When does the tail 1/r⁴ + 1/r¹² outside a hard core first bind in the d wave? Pointwise and averaged bounds

Take H = −∇² − g v(r) (ħ = 1, mass ½) in the continuum in three dimensions, with v(r) = 1/r⁴ + 1/r¹² outside a hard core at r = 1, where the wavefunction vanishes. Bound states with ℓ = 2 appear at g = g₁, g₂, …. Write the radial function at zero energy as f/r³, and bound g₁ by iterating from f₀ = 1. Compare the start 1 − 1/r, and the case of ℓ = 3.

Bounds are rounded outwards (lower ones down, upper ones up), and Temple's parameter ρ is rounded down. Errors and gaps come from the printed numbers.

Let h = Gf be the bounded solution of −h″ + 4h′/r = v f with h(1) = 0. G has a positive kernel and eigenvalues 1/gⱼ, so g₁ lies between the extremes of f/Gf for any positive f (Collatz–Wielandt). Put fₙ₊₁ = Gfₙ.

v f₀ = 1/r⁴ + 1/r¹²
f₁ = 41/525 − 1/(14r²) − 1/(150r¹⁰)
f₀/f₁ has its minimum 1/(41/525) = 525/41 ≈ 12.805 at r = ∞, and diverges at r = 1. Indeed f₀ − (525/41)f₁ = z²(75 + 7z⁸)/82 ≥ 0, with z = 1/r.
v f₁ = 41/(525r⁴) − 1/(14r⁶) + 41/(525r¹²) − 41/(525r¹⁴) − 1/(150r²²)
f₂ = 174239/46856250 − 41/(7350r²) + 1/(504r⁴) − 41/(78750r¹⁰) + 41/(107100r¹²) + 1/(75000r²⁰)
f₁/f₂ has its minimum (41/525)/(174239/46856250) = 3659250/174239 ≈ 21.001 at r = ∞, and has its maximum, from the slopes, (22/105)/(16708/4685625) = 490875/8354 ≈ 58.759 at r = 1. Indeed f₁ − (3659250/174239)f₂ = z²(1 − z²)(2389950 + 211825z² + 211825z⁴ + 211825z⁶ + 434887z⁸ + 14637z¹⁰ + 14637z¹² + 14637z¹⁴ + 14637z¹⁶)/52271700 ≥ 0, with z = 1/r. Then f₃ and f₄ are found in the same way, but not written out.

G is symmetric, so aᵢ₊ⱼ = ∫₁^∞ v fᵢ fⱼ dr/r⁴ depends only on i + j, and each aₖ/aₖ₊₁ is a Rayleigh quotient above g₁.
a₀ = 1/7 + 1/15 = 22/105 ≈ 0.2095238
a₁ = 41/3675 − 1/126 + 41/7875 − 41/8925 − 1/3750 = 16708/4685625 ≈ 0.003565800, a₀/a₁ = 490875/8354 ≈ 58.75928
a₂ ≈ 0.000099751233, a₁/a₂ ≈ 35.74692
a₃ ≈ 3.0918469×10⁻⁶, a₂/a₃ ≈ 32.26267
a₄ ≈ 9.8954164×10⁻⁸, a₃/a₄ ≈ 31.24524

Temple's inequality needs a number ρ ≤ g₂. Here Tr G = ∫₁^∞ r v (1 − 1/r⁵) dr/5 = 41/525 ≈ 0.078095, so g₁ ≤ a₁/a₂ ≤ 35.75 gives g₂ ≥ 1/(41/525 − 1/35.75) ≥ 19.9, which is no use, being below g₁. Likewise Tr G² = 31354/23428125 ≈ 0.0013383 gives g₂ ≥ 42.4. Likewise Tr G³ ≈ 0.000037548 gives g₂ ≥ 39.9. With ρ = 39.9, g₁ ≥ (ρaₖ₊₁ − aₖ)/(ρaₖ₊₂ − aₖ₊₁) if the numerator is positive, and k = 2 gives about 0.0000236135/(8.56424×10⁻⁷). The row for fₙ gives the extremes of fₙ₋₁/fₙ, and then Temple's lower and Rayleigh's upper bound from the unrounded moments up to a₂ₙ, each pair with its relative gap.

iterate | least ratio | greatest | gap/g₁ | Temple | Rayleigh | gap/g₁
f₁ | 12.8 | none | open | none | 35.8 | open
f₂ | 21.0 | 58.8 | 123% | 27.5 | 31.25 | 12%
f₃ | 25.7 | 35.8 | 33% | 30.30 | 30.755 | 1.5%
f₄ | 28.3 | 32.3 | 13% | 30.610 | 30.681 | 0.23%

A validated node count gives 30.6662 < g₁ < 30.6663, and g₂ ≈ 75.31. Measured from the middle of that interval, the last step divided the least ratio's error by 2.1 and Rayleigh's by 6.0. Knowing g₂ ≥ 75.3 would raise Temple's bound at f₂ to 30.52, and cut its error from 10% to 0.48%.

Starting instead from f₀ = 1 − 1/r:
v f₀ = 1/r⁴ − 1/r⁵ + 1/r¹² − 1/r¹³
f₁ = 947/30800 − 1/(14r²) + 1/(24r³) − 1/(150r¹⁰) + 1/(176r¹¹)
f₀/f₁ has an interior minimum just above 27.2 at r ≈ 2.6, and has its maximum, from the slopes, 1/(37/1680) = 1680/37 ≈ 45.405 at r = 1. Then f₂ is found in the same way, but not written out.
a₀ = 1/7 − 1/4 + 1/9 + 1/15 − 1/8 + 1/17 = 191/42840 ≈ 0.004458450
a₁ ≈ 0.00014336774, a₀/a₁ ≈ 31.09800
a₂ ≈ 4.6514842×10⁻⁶, a₁/a₂ ≈ 30.82193
So a₁/a₂ gives g₁ ≤ 30.83, an error of 0.53% instead of 17%, and f₁/f₂ lies between 28.7 and 33.4, a gap of 15% instead of 123%.

For ℓ = 3, the radial function is f/r⁴, −h″ + 6h′/r = v f with h(1) = 0, and aᵢ₊ⱼ = ∫₁^∞ v fᵢ fⱼ dr/r⁶. From f₀ = 1:
v f₀ = 1/r⁴ + 1/r¹²
f₁ = 47/765 − 1/(18r²) − 1/(170r¹⁰)
f₀/f₁ has its minimum 1/(47/765) = 765/47 ≈ 16.277 at r = ∞, and diverges at r = 1. Indeed f₀ − (765/47)f₁ = z²(85 + 9z⁸)/94 ≥ 0, with z = 1/r.
v f₁ = 47/(765r⁴) − 1/(18r⁶) + 47/(765r¹²) − 47/(765r¹⁴) − 1/(170r²²)
f₂ = 545911/244624050 − 47/(13770r²) + 1/(792r⁴) − 47/(130050r¹⁰) + 47/(174420r¹²) + 1/(91800r²⁰)
f₁/f₂ has its minimum (47/765)/(545911/244624050) = 15029190/545911 ≈ 27.530 at r = ∞, and has its maximum, from the slopes, (26/153)/(9484/4892481) = 415701/4742 ≈ 87.664 at r = 1. Indeed f₁ − (15029190/545911)f₂ = z²(1 − z²)(1258170 + 119595z² + 119595z⁴ + 119595z⁶ + 252813z⁸ + 9823z¹⁰ + 9823z¹² + 9823z¹⁴ + 9823z¹⁶)/32754660 ≥ 0, with z = 1/r.
a₀ = 1/9 + 1/17 = 26/153 ≈ 0.1699346
a₁ = 47/6885 − 1/198 + 47/13005 − 47/14535 − 1/4590 = 9484/4892481 ≈ 0.001938485, a₀/a₁ = 415701/4742 ≈ 87.66364
a₂ ≈ 0.000036933738, a₁/a₂ ≈ 52.48548
a₃ ≈ 7.8725240×10⁻⁷, a₂/a₃ ≈ 46.91474
a₄ ≈ 1.7423871×10⁻⁸, a₃/a₄ ≈ 45.18241
Tr G³ ≈ 0.000013055 and g₁ ≤ a₁/a₂ ≤ 52.49 allow ρ = 54.6. Temple's quotient at f₂ is about (6.05024×10⁻⁶)/(1.64091×10⁻⁷), so the moments give 36.8 ≤ g₁ ≤ 45.2, while f₁/f₂ lies between 27.5 and 87.7. These gaps are 19% and 137% of the node count's g₁ ≈ 44.06.